Is Seidl's plan optimal for three electrons with a softened Coulomb repulsion?

On a continuous line, the unit cells from x = 0 to 12 have constant densities ρ = A 0.2, B 0.2, C 0.4, D 0.8, E 0.4, F 0.3, G 0.2, H 0.1, J 0.1, K 0.1, L 0.1, M 0.1. Pairs at distance d repel with w = 1/√(d² + 6.25). V is the least mean repulsion of any plan, a joint distribution of the 3 positions with density ρ.

Bounds on V are rounded outwards (lower ones down, upper ones up), and percentages come from the printed numbers. Numbers after “at least” are rounded down, and those after “within” up, as is the constant κ.

With ∫xρ = 13.7 and ∫x²ρ = 84.80, the mean d² of a pair is at most (84.80 − 187.69/3) ≈ 22.2, which would need a fixed centre of mass. As w is falling and convex in d², V ≥ 0.562.

The running totals of ρ are 0.2, 0.4, 0.8, 1.6, 2, 2.3, 2.5, 2.6, 2.7, 2.8, 2.9, 3. Seidl's plan puts particles where they reach t, t + 1 and t + 2, for t uniform in (0, 1), moving linearly through
t | positions | repulsion, at the unrounded positions
0 | 0, 3.25, 5 | 0.750
0.2 | 1, 3.5, 5.67 | 0.774
0.3 | 1.5, 3.63, 6 | 0.789
0.4 | 2, 3.75, 6.5 | 0.791
0.5 | 2.25, 3.88, 7 | 0.772
0.6 | 2.5, 4, 8 | 0.721
0.7 | 2.75, 4.25, 9 | 0.678
0.8 | 3, 4.5, 10 | 0.643
0.9 | 3.13, 4.75, 11 | 0.605
1 | 3.25, 5, 12 | 0.572
Integrating over t gives V ≤ 0.7190189. The plan would be optimal if w were convex in d, but w is concave below d ≈ 1.77. The tangent at d = 3.19 stays under w down to 0, and using it on that stretch makes w convex and gives V ≥ 0.7062090. The two differ because neighbours come within 1.50.

A plan on cell centres becomes a continuous one, with the same distances, when all particles slide together across their cells. This one gives V ≤ 0.7257:
probability | cells | d | repulsion, rounded
0.2 | ADF | 3, 5, 2 | 0.2561 + 0.1789 + 0.3123 = 0.7473
0.1 | BDF | 2, 4, 2 | 0.3123 + 0.2120 + 0.3123 = 0.8366
0.1 | BDG | 2, 5, 3 | 0.3123 + 0.1789 + 0.2561 = 0.7473
0.1 | CDG | 1, 4, 3 | 0.3714 + 0.2120 + 0.2561 = 0.8395
0.1 | CEJ | 2, 6, 4 | 0.3123 + 0.1538 + 0.2120 = 0.6781
0.1 | CEK | 2, 7, 5 | 0.3123 + 0.1345 + 0.1789 = 0.6257
0.1 | CEL | 2, 8, 6 | 0.3123 + 0.1193 + 0.1538 = 0.5854
0.1 | DDH | 0, 4, 4 | 0.4000 + 0.2120 + 0.2120 = 0.8240
0.1 | DEM | 1, 8, 7 | 0.3714 + 0.1193 + 0.1345 = 0.6252

For a lower bound, take any plan and round each coordinate up or down at random, independently and without bias, to a mesh of spacing h. That adds a variance of h²/6 on average, so if w″ ≤ κ the repulsion rises by at most κh²/6 for each pair, or κh²/2 in all. Here w″ peaks at d² = 9.375, and κ = 0.013 suffices. Whatever the plan, each cell's weight goes equally to its ends, giving node occupations m. So for any potential u on the nodes, the rounded plan costs at least the mesh bound, Σmu + min(repulsion − Σu), minimized over all their configurations. For h = 1, with an optimal u rounded:
x = 0, 1, 2, 3, 4, 5, 6, 7, 8, 9, 10, 11, 12: m = 0.1, 0.2, 0.3, 0.6, 0.6, 0.35, 0.25, 0.15, 0.1, 0.1, 0.1, 0.1, 0.05; u = 0.1934, 0.2828, 0.372, 0.4504, 0.4531, 0.4191, 0.327, 0.2377, 0.1686, 0.1162, 0.0718, 0.0316, 0
Rounded down, Σmu is 1.03251 and the minimum is −0.31566, with particles at 3, 3 and 6.

Finer meshes, with upper bounds from sliding plans across cells of side h (the best of which stands for V in gap/V), give
h | nodes | mesh bound | κh²/2, rounded up | V ≥ | V ≤ | gap/V | time
1 | 13 | 0.7168 | 0.0065 | 0.7103 | 0.7257 | 2.1% | 0.01 s
1/2 | 25 | 0.7175 | 0.0017 | 0.7158 | 0.7208 | 0.70% | 0.01 s
1/4 | 49 | 0.71851 | 0.00041 | 0.71810 | 0.71915 | 0.15% | 0.03 s
1/8 | 97 | 0.718638 | 0.000102 | 0.718536 | 0.718831 | 0.041% | 0.08 s
1/16 | 193 | 0.718690 | 0.000026 | 0.718664 | 0.718736 | 0.010% | 0.7 s
1/32 | 385 | 0.7187010 | 0.0000064 | 0.7186946 | 0.7187129 | 0.0025% | 4 s

In the finest mesh plan, particles can coincide, and the centre of mass has variance 1.3, against 1.4 in Seidl's. A particle's mean distance to its nearest neighbour, by its cell, is (uncertified)
cell | A | B | C | D | E | F | G | H | J | K | L | M
Seidl's plan | 2.88 | 2.12 | 1.56 | 1.82 | 1.56 | 2.06 | 2.75 | 3.56 | 4.37 | 5.12 | 5.88 | 6.62
mesh plan | 2.96 | 2.21 | 1.71 | 1.58 | 1.71 | 1.98 | 2.67 | 3.97 | 4.35 | 5.15 | 5.88 | 6.62

The best of these bounds are 0.7186946 ≤ V ≤ 0.7187129, so Seidl's plan is too high by at least 0.042%. Changing the range in w = 1/√(d² + s), and taking the better of the mesh h = 1/16 and the bounds from Seidl's plan:
s | V ≥ | V ≤ | Seidl's plan | which is
1 | 0.9538 | 0.9539 | 0.9539 | optimal, as the tangent at d = 1.28 leaves w unchanged at all its distances
2.25 | 0.87067 | 0.87079 | 0.87079 | within 0.014%, but not proved optimal
16 | 0.55340 | 0.55343 | 0.55636 | too high by at least 0.52%
56.25 | 0.351117 | 0.351125 | 0.353937 | too high by at least 0.80%